Sturmian bounds for H₇⁶⁺ as a piece of the body-centred cubic lattice

Nuclei 1–7, each of charge 1, are fixed at (0,0,2), (0,2,2), (1,1,1), (1,1,3), (2,0,2), (2,2,0) and (2,2,4), in units of 0.8/√3. An electron in ℝ³, at distances r₁, …, r₇ from them, has H = −½Δ − 1/r₁ − … − 1/r₇ in atomic units. We enclose its ground energy E.

Bounds are rounded outwards (lower ones down, upper ones up), and the ratios Mv/v up for E's lower bound and down for its upper one. Gaps and percentages of −E come from the printed bounds.

The point group C₂v makes the sites within {2,5}, {3,4} and {6,7} equivalent. The table gives the distances Rᵢⱼ, the potential of the other charges Zⱼ, and ⟨H⟩ (rounded up) in each nucleus's own 1s orbital. Distances, overlaps and matrices are shown rounded, but used unrounded.
site | to 1 | to 2 | to 3 | to 4 | to 5 | to 6 | to 7 | Σ Zⱼ/Rᵢⱼ | 1s energy
1 | 0 | 0.924 | 0.8 | 0.8 | 0.924 | 1.6 | 1.6 | 5.92 | −4.71
2 | 0.924 | 0 | 0.8 | 0.8 | 1.31 | 1.31 | 1.31 | 5.88 | −4.75
3 | 0.8 | 0.8 | 0 | 0.924 | 0.8 | 0.8 | 1.53 | 6.74 | −5.01
6 | 1.6 | 1.31 | 0.8 | 1.53 | 1.31 | 0 | 1.85 | 4.60 | −4.20
Site 3 gives E ≤ −5.01, and merging all 7 units of charge gives E ≥ −24.5.

In the inner product of −½Δ + k²/2, k/rᵢ = Σₙ Pᵢₙ/n, where Pᵢₙ projects on the n² Sturmians of shell n about site i (hydrogen orbitals, all with exponent k). So H ≥ −k²/2 exactly when K = Σ ZᵢPᵢₙ/n is at most k (Birman–Schwinger). Past shell N, replacing 1/n by 1/(N+1) raises K and gives a lower bound on E, while replacing it by 0 gives an upper bound. As Σₙ Pᵢₙ = 1, either leaves a finite matrix.

For N = 1, K ≤ 3.5 + ½Σ ZᵢPᵢ₁, and that sum's nonzero eigenvalues are those of Mᵢⱼ = S(Rᵢⱼ)Zⱼ, with the overlap S(R) = (1+kR)e^(−kR). For a positive v, the top one lies between the least and greatest (Mv)ᵢ/vᵢ (Collatz–Wielandt). At k = 4.3, S(0.8) = 0.142, S(0.924) = 0.094, S(1.31) = 0.024, S(1.53) = 0.010, S(1.6) = 0.0081 and S(1.85) = 0.0032. Here are M, with its columns summed over equivalent sites, and a v:
M | 1 | 2,5 | 3,4 | 6,7 | v | Mv/v
1 | 1 | 0.187 | 0.285 | 0.016 | 2 | 1.481
2 | 0.094 | 1.024 | 0.285 | 0.048 | 2 | 1.427
3 | 0.142 | 0.285 | 1.094 | 0.153 | 2 | 1.598
6 | 0.008 | 0.048 | 0.153 | 1.003 | 1 | 1.422
So K ≤ 3.5 + 1.598/2 ≤ 4.3, and E ≥ −9.245.
For the upper bound, K ≥ Σ ZᵢPᵢ₁. At k = 2.55, S(0.8) = 0.395, S(0.924) = 0.318, S(1.31) = 0.155, S(1.53) = 0.099, S(1.6) = 0.086 and S(1.85) = 0.051. Here are M, with its columns summed over equivalent sites, and a v:
M | 1 | 2,5 | 3,4 | 6,7 | v | Mv/v
1 | 1 | 0.636 | 0.791 | 0.172 | 5 | 2.688
2 | 0.318 | 1.155 | 0.791 | 0.310 | 5 | 2.607
3 | 0.395 | 0.791 | 1.318 | 0.494 | 6 | 2.553
6 | 0.086 | 0.310 | 0.494 | 1.051 | 3 | 2.698
So K reaches 2.553 ≥ 2.55, and E ≤ −3.25125.

More shells, with k tuned, give these bounds in interval arithmetic. Only functions invariant under C₂v are needed, as the ground state is positive.
N | functions | tail 7/(N+1) | lower | upper | gap/(−E) | time
1 | 4 | 7/2 | −9.08 | −3.32 | 83% | 60 ms
2 | 15 | 7/3 | −7.23 | −5.43 | 26% | 30 ms
3 | 37 | 7/4 | −7.00 | −6.53 | 6.8% | 30 ms
4 | 73 | 7/5 | −6.96 | −6.85 | 1.6% | 40 ms
6 | 202 | 1 | −6.944 | −6.923 | 0.30% | 90 ms
8 | 430 | 7/9 | −6.9400 | −6.9309 | 0.13% | 0.3 s
12 | 1295 | 7/13 | −6.9378 | −6.9343 | 0.050% | 3.0 s
14 | 1988 | 7/15 | −6.9374 | −6.9351 | 0.033% | 7.5 s
From N = 8 to 14 the gap falls like N^−2.5. The upper bound passes site 3's −5.01 by N = 2. An uncertified Ritz calculation in 337 Gaussians gives −6.9364.

A cut only misprices the weight beyond it. Here, uncertified, are the N = 14 trial state's weights ⟨Pᵢₙ⟩ in percent, the Gaussians' ⟨1/rᵢ⟩ = −∂E/∂Zᵢ, and the same derivative of the N = 2 lower bound.
site | n=1 | 2 | 3 | 4 | 5 | n>5 | ⟨1/rᵢ⟩ | at N=2
1 | 24.4 | 46.7 | 26.0 | 1.7 | 0.4 | 0.8 | 1.37 | 1.54
2 | 22.8 | 45.2 | 27.6 | 2.8 | 0.8 | 0.8 | 1.34 | 1.46
3 | 37.8 | 44.9 | 15.2 | 1.0 | 0.5 | 0.6 | 1.58 | 1.72
6 | 4.8 | 20.9 | 38.9 | 26.6 | 5.7 | 3.1 | 0.877 | 1.04
So ⟨−½Δ⟩ ≈ −6.936 + 1.37 + 2×1.34 + 2×1.58 + 2×0.877 ≈ 2.0. Cutting only some sites from 8 shells to 2 drops the lower bound from −6.940 to −7.132 for {6,7} (2.8% of −E), −6.969 for {2,5} (0.42%), −6.957 for {3,4} (0.25%) and −6.951 for {1} (0.16%).

Multiplying every length by t, at N = 8, with the nuclear repulsion U ≥ 20.17/t:
t | E | gap/(−E) | E + U at least
0.25 | [−15.4906, −15.4856] | 0.032% | 65.1
0.5 | [−10.8781, −10.8718] | 0.058% | 29.4
0.75 | [−8.4478, −8.4400] | 0.092% | 18.4
1 | [−6.9400, −6.9309] | 0.13% | 13.2
1.25 | [−5.909, −5.897] | 0.20% | 10.2
1.5 | [−5.155, −5.142] | 0.25% | 8.29
2 | [−4.126, −4.110] | 0.39% | 5.95
E rises with t (Lieb–Simon), so each row's lower bound holds out to the next, starting from −24.5 at t = 0. That keeps E + U above hydrogen's −0.5 for all t ≤ 2.